Weighted cluster bounds for the Hubbard model on a chain with four-rings and four sites per cell at n = 1

Spin-½ electrons move on an infinite one-dimensional lattice with sites A, B, C and D in each cell. Each cell's bonds, with the far end's cell offset in brackets, are of three types:
  α: A–B, A–D
  β: B–C, C–D
  γ: A–A(1)
Coordination numbers are 4 for A, and 2 for B, C and D.

  H = −Σ_bonds t T_ij + Σ_sites (U/2) q_i²,

with T_ij = Σ_σ (c†_iσ c_jσ + h.c.) and q_i = n_i − 1. Here t = 1 and U = 16. There is n = 1 electron per site, and e is the ground-state energy per site. How well do clusters of 2 to 8 sites, and stars, bound e from below?

Bounds are rounded outwards (lower ones down, upper ones up), and levels are rounded down unless marked “about”. Unless stated otherwise, gaps and percentages come from the printed numbers.

Single bonds. Sharing each site's terms equally among its bonds writes H as a sum of two-site operators h.
  α, 2 per cell (1 = A, 2 = B): h = −T_12 + 2 q_1² + 4 q_2². With N = 0 to 4 electrons the lowest levels are 6, 3 − √2 ≥ 1.5857, 3 − √13 ≥ −0.6056, 3 − √2 ≥ 1.5857 and 6.
  β, 2 per cell (1 = B, 2 = C): h = −T_12 + 4(q_1² + q_2²). The levels are 8, 3, 4 − 2√5 ≥ −0.4722, 3 and 8.
  γ, 1 per cell (1 = A, 2 = A): h = −T_12 + 2(q_1² + q_2²). The levels are 4, 1, 2 − 2√2 ≥ −0.8285, 1 and 4.
The minima add, so e ≥ [2 × (−0.6056) + 2 × (−0.4722) − 0.8285]/4 ≥ −0.7461.

Stars. Give each site its own terms and half of each of its bonds. Its neighbours then enter through a single orbital 2, with hopping ½√(Σt²).
  A: Σt² = 4 × 1², so h = −T_12 + 8 q_1², with lowest levels 8, 4 − √17 ≥ −0.1232, 4 − 2√5 ≥ −0.4722, 4 − √17 ≥ −0.1232 and 8 for N = 0 to 4.
  B and D: Σt² = 2 × 1², so h = −√0.5 T_12 + 8 q_1², with lowest levels 8, 4 − 0.5√66 ≥ −0.0621, 4 − 3√2 ≥ −0.2427, 4 − 0.5√66 ≥ −0.0621 and 8 for N = 0 to 4.
  C: Σt² = 2 × 1², so h = −√0.5 T_12 + 8 q_1², with lowest levels 8, 4 − 0.5√66 ≥ −0.0621, 4 − 3√2 ≥ −0.2427, 4 − 0.5√66 ≥ −0.0621 and 8 for N = 0 to 4.
So e ≥ [−0.4722 + 2 × (−0.2427) − 0.2427]/4 ≥ −0.3001.

Upper bounds come from trial states. Uncorrelated sites, filled at random so as to minimize just the on-site terms, have energy 0. A Hartree–Fock state in a doubled cell (local spins up to 0.49, hardly any net spin) gives e ≤ −0.15467. Matrix-product states of bond dimension 16, 40 and 100 give e ≤ −0.19895, −0.20186 and −0.20194. A gap is the distance from a lower bound to −0.20194, relative to the energy 0.20194 gained over the uncorrelated sites.

Anderson's clusters. Averaging a ground state over the lattice's symmetries keeps its energy and gives equivalent terms equal means. The equivalent sites are B ~ D. So if a cluster operator h has the same total coefficient, for each type of term, as one cell of H, then 4e = ⟨h⟩, which is at least the lowest level λ of h over all sectors of particle number and Sᶻ. Particle–hole symmetry makes a chemical potential unnecessary. A cluster's means refer to the lowest state of h, or to a mixture if there are several. Several clusters (I, II, …) may share h, and then their λ add. In equal sharing, each of them counts once for every symmetric copy that it has per cell. The table gives the lower bound on e when each total is shared equally, and when the shares are optimized. Sites are named by position, so B1 is site B of cell 1.
row | sites | shape | bonds | largest sector | equal weights | optimized | gap | seconds
(a) | A0 B0 C0; A0 B0 A1 | path; path | 1α 1β; 1α 1γ | 9 | −0.49460 | −0.35877 | 78% | <0.1
(b) | A0 B0 C0 A1 | path | 1α 1β 1γ | 36 | −0.36227 | −0.34456 | 71% | <0.1
(c) | A0 B0 C0 D0 A1 | 4-ring, one dangling site | 2α 2β 1γ | 100 | −0.27445 | −0.25678 | 27% | <0.1
(d) | A0 B0 C0 D0 A1 B1 | 4-ring, two dangling sites | 3α 2β 1γ | 400 | −0.28560 | −0.25678 | 27% | 0.2
(e) | A0 A1 B1 C1 D1 A2 | 4-ring, two dangling sites | 2α 2β 2γ | 400 | −0.25469 | −0.20905 | 3.5% | 0.1
(f) | A0 B0 C0 D0 A1 B1 D1 | 4-ring, three dangling sites | 4α 2β 1γ | 1225 | −0.28404 | −0.25561 | 27% | 0.6
(g) | A0 B0 A1 B1 C1 D1 A2 | 4-ring, three dangling sites | 3α 2β 2γ | 1225 | −0.27367 | −0.20861 | 3.3% | 1
(h) | A0 B0 C0 D0 A1 B1 C1 D1 | two 4-rings | 4α 4β 1γ | 4900 | −0.25435 | −0.25435 | 26% | 1
With equal weights (d), (f) and (g) each lose to some smaller cluster. Optimized, (e) with 6 sites beats every equal-weight row.

Number the sites as listed, from 1. Row (a) has bonds α 12, β 23 in I and α 12, γ 13 in II. Its optimized weights round to
  h on I = −1.39 T_12 − 2 T_23 − 0.09 q_1² + 16.03 q_2² + 8 q_3².
  h on II = −0.61 T_12 − T_13 + 6.62 q_1² + 1.47 q_3² − 0.03 q_2².
With 0, 1, 2, … electrons the lowest levels are about 23.94, 7.33, −0.867, −0.864, −0.867, 7.33, 23.94 on I; 8.06, 1.20, −0.574, −0.571, −0.574, 1.20, 8.06 on II. The proved minima give e ≥ [−0.86747 − 0.57448]/4 ≥ −0.36049. A separate certificate, not shown, has less rounded coefficients, and its own minima over all particle numbers give −0.35877.

Row (c) has bonds α 12 14, β 23 34, γ 15. Its optimized weights round to
  h = −2(T_12 + T_14)/2 − 2(T_23 + T_34)/2 − T_15 + 8.19 q_1² − 0.19 q_5² + 16(q_2² + q_4²)/2 + 8 q_3².
The levels are about 32.00, 21.92, 12.80, 5.71, −1.030, −1.027, −1.030, 5.71, 12.80, 21.92, 32.00. The proved minimum gives e ≥ −1.02956/4 = −0.25739. A separate certificate with less rounded coefficients gives −0.25678.

Row (e) has bonds α 23 25, β 34 45, γ 12 26. Its optimized weights round to
  h = −2(T_23 + T_25)/2 − 2(T_34 + T_45)/2 − (T_12 + T_26)/2 + 0.19(q_1² + q_6²)/2 + 7.81 q_2² + 16(q_3² + q_5²)/2 + 8 q_4².
The levels are about 32.00, 22.03, 13.02, 6.05, −0.60, −0.75, −0.836, −0.75, −0.60, 6.05, 13.02, 22.03, 32.00. The proved minimum gives e ≥ −0.83620/4 = −0.20905.

Row (g) has bonds α 12 34 36, β 45 56, γ 13 37. In its certificate, h is the sum over rows of the coefficient times the average of the operators.
operators | equal share | mean at equal shares (uncertified) | optimized coefficient, rounded
T_ij on α bonds, total −2:
  T_12 | 1/3 | 0.61 | −0.01
  T_34, T_36 | 2/3 | 0.38 | −1.99
T_ij on γ bonds, total −1:
  T_13 | 1/2 | 0.30 | −0.51
  T_37 | 1/2 | 0.44 | −0.49
q_i² on A, total 8:
  q_1² | 1/3 | 0.04 | 0.27
  q_3² | 1/3 | 0.06 | 7.71
  q_7² | 1/3 | 0.02 | 0.02
q_i² on B and D, total 16:
  q_2² | 1/3 | 0.02 | 0
  q_4², q_6² | 2/3 | 0.03 | 16
The terms that leave no choice add −2(T_45 + T_56)/2 + 8 q_5².
The levels are about 32.00, 22.06, 13.07, 6.12, −0.50, −0.794, −0.834, −0.835, −0.834, −0.794, −0.50, 6.12, 13.07, 22.06, 32.00. The proved minimum gives e ≥ −0.83463/4 ≥ −0.20866. A separate certificate with less rounded coefficients gives −0.20861. Equal weights let ⟨T_12⟩ exceed ⟨T_34⟩ by 0.23, and the optimum brings both to about 0.32. Site 2 ends up nearly unused.

Reweighting (g) gains 0.06506, or 91% of its gap at equal weights. By the unrounded bounds of separate runs, reweighting only q_i² gives 33% of that gain and only T_ij gives 8%.

The gap 0.00667 of (g) splits among the terms of H by the difference of their uncertified means:
term | coefficient per site | mean in the bound | in the best trial state | part of the gap
T_ij on α bonds | −0.5 | 0.31601 | 0.32663 | −0.0053
T_ij on β bonds | −0.5 | 0.34886 | 0.34969 | −0.0004
T_ij on γ bonds | −0.25 | 0.30364 | 0.21414 | 0.0224
q_i² on A | 2 | 0.03759 | 0.03263 | −0.0099
q_i² on B and D | 4 | 0.02056 | 0.02056 | 0.0000
q_i² on C | 2 | 0.02116 | 0.02113 | −0.0001

Result: −0.20861 ≤ e ≤ −0.20194, a gap of 3.3%. The lower bound comes from the separate certificate for row (g). The best mean-field energy found, −0.15467, is too high by 0.04727 to 0.05394.